A one-dimensional atom A₅B with contact forces

The real line holds five bosons A of mass 1 and charge −1 and a fixed centre B of charge 6. H = Σpᵢ²/2mᵢ + Σgᵢⱼδ(xᵢ − xⱼ) over 15 pairs (ħ = 1), with the charges' products g(AA) = 1 and g(AB) = −6. Is A₅B stable, and where is the bottom E of its spectrum?

Decimal bounds, including those on the margin of stability, are rounded outwards (lower ones down, upper ones up). Percentages come from the printed bounds.

A pair of reduced mass μ has the cusp exp(−κ|x|), with κ = −μg: κ(AA) = −1 × 1/2 = −1/2 and κ(AB) = 6 × 1 = 6. So AB is bound at −½ × 6 × 6 = −18.

Share each particle's kinetic energy equally among its attractive pairs (one for A), which then have reduced masses μ(AB) = 1. Dropping the AA repulsion leaves E ≥ −Σμg²/2 = −90.

Barta: E is at least the least Hψ/ψ of any positive ψ. The product ψ of the 15 cusps cancels every δ, and decays in each gap at the rate a = Σκ of the pairs spanning it. With vᵢ = −∂ᵢ ln ψ/mᵢ, the three orderings up to reflection have
ordering | a | v | Hψ/ψ = −Σ½mv² | probability
AAAAAB | 4, 9, 15, 22, 30 | −4, −5, −6, −7, −8, 0 | −8 − 25/2 − 18 − 49/2 − 32 = −95 | 6/161
AAAABA | 4, 9, 15, 22, 4 | −4, −5, −6, −7, 0, 4 | −8 − 25/2 − 18 − 49/2 − 8 = −71 | 45/161
AAABAA | 4, 9, 15, 9, 4 | −4, −5, −6, 0, 5, 4 | −8 − 25/2 − 18 − 25/2 − 8 = −59 | 110/161
The least value, in AAAAAB, proves E ≥ −95. The probabilities go as 1/Πa, and averaging gives E ≤ −1465/23 ≤ −63.6956.

The v need not be a gradient. Squaring ∂ᵢ + mᵢvᵢ proves E ≥ −max Σ½mv² whenever the separation speeds of two neighbours, before and after their exchange, add up to at least −2g: −2 for AA and 12 for AB. The centre B keeps v = 0. The optimum rounds to this, with v reversed and negated in mirror images.
ordering | v | Σ½mv²
AAAAAB | −2.87, −3.87, −4.87, −5.87, −6.87, 0 | 64.29225
AAAABA | −3.44, −4.44, −5.44, −6.44, 0, 5.13 | 64.46565
AAABAA | −4, −5, −6, 0, 5.56, 4.56 | 64.3536
In AAABAA, for instance, AA has 2 × (−1) = −2, AB has 6 + 6 = 12 with AABAAA and BA has 5.56 + 6.44 = 12 with AAAABA. Hence E ≥ −64.46565.

For an upper bound, let the rate in a gap depend freely on the two groups that it separates: a = 4.2 for A–A₄B, 28.5 for B–A₅, 9.3 for A₂–A₃B, 21.5 for AB–A₄ and 15.1 for A₃–A₂B.
ordering | probability | v | Σ½mv² | contacts Σga
AAAAAB | 0.0426 | −4.2, −5.1, −5.8, −6.4, −7, 0 | 83.63 | 4.2 + 9.3 + 15.1 + 21.5 − 171 = −120.9
AAAABA | 0.2891 | −4.2, −5.1, −5.8, −6.4, 0, 4.2 | 67.95 | 4.2 + 9.3 + 15.1 − 129 − 25.2 = −125.6
AAABAA | 0.6683 | −4.2, −5.1, −5.8, 0, 5.1, 4.2 | 60.47 | 4.2 + 9.3 − 90.6 − 55.8 + 4.2 = −128.7
The unrounded entries give E ≤ −63.8541, and sums of 3, 8 and 24 such functions, which lack in–out correlation between identical particles, give −63.8638, −63.8797 and −63.8861 (0.88 s).

Against E ≤ −63.8861, relative gaps are 41% for shared kinetic energy, 49% for Barta and 0.78% for the unrounded v, whose bound is −64.3850 (10 ms). Dropping the AA repulsion lowers that to −90.000. Uncertified, the optimum's multipliers (and the trial state) give probability 0.617 (0.665) to AAABAA, 0.316 (0.291) to AAAABA and 0.067 (0.044) to AAAAAB, while ⟨δ⟩ is 2.12 (2.23) for AA and 5.00 (5.00) for AB.

The same bound on the fragments gives thresholds of at least −56.1285 for A + A₄B, at least −45.8134 for A₂ + A₃B, at least −33.1877 for A₃ + A₂B, −18 for AB + A₄ and 0 for B + A₅. So A₅B is stable, by at least 7.7576, or about 12% of |E|.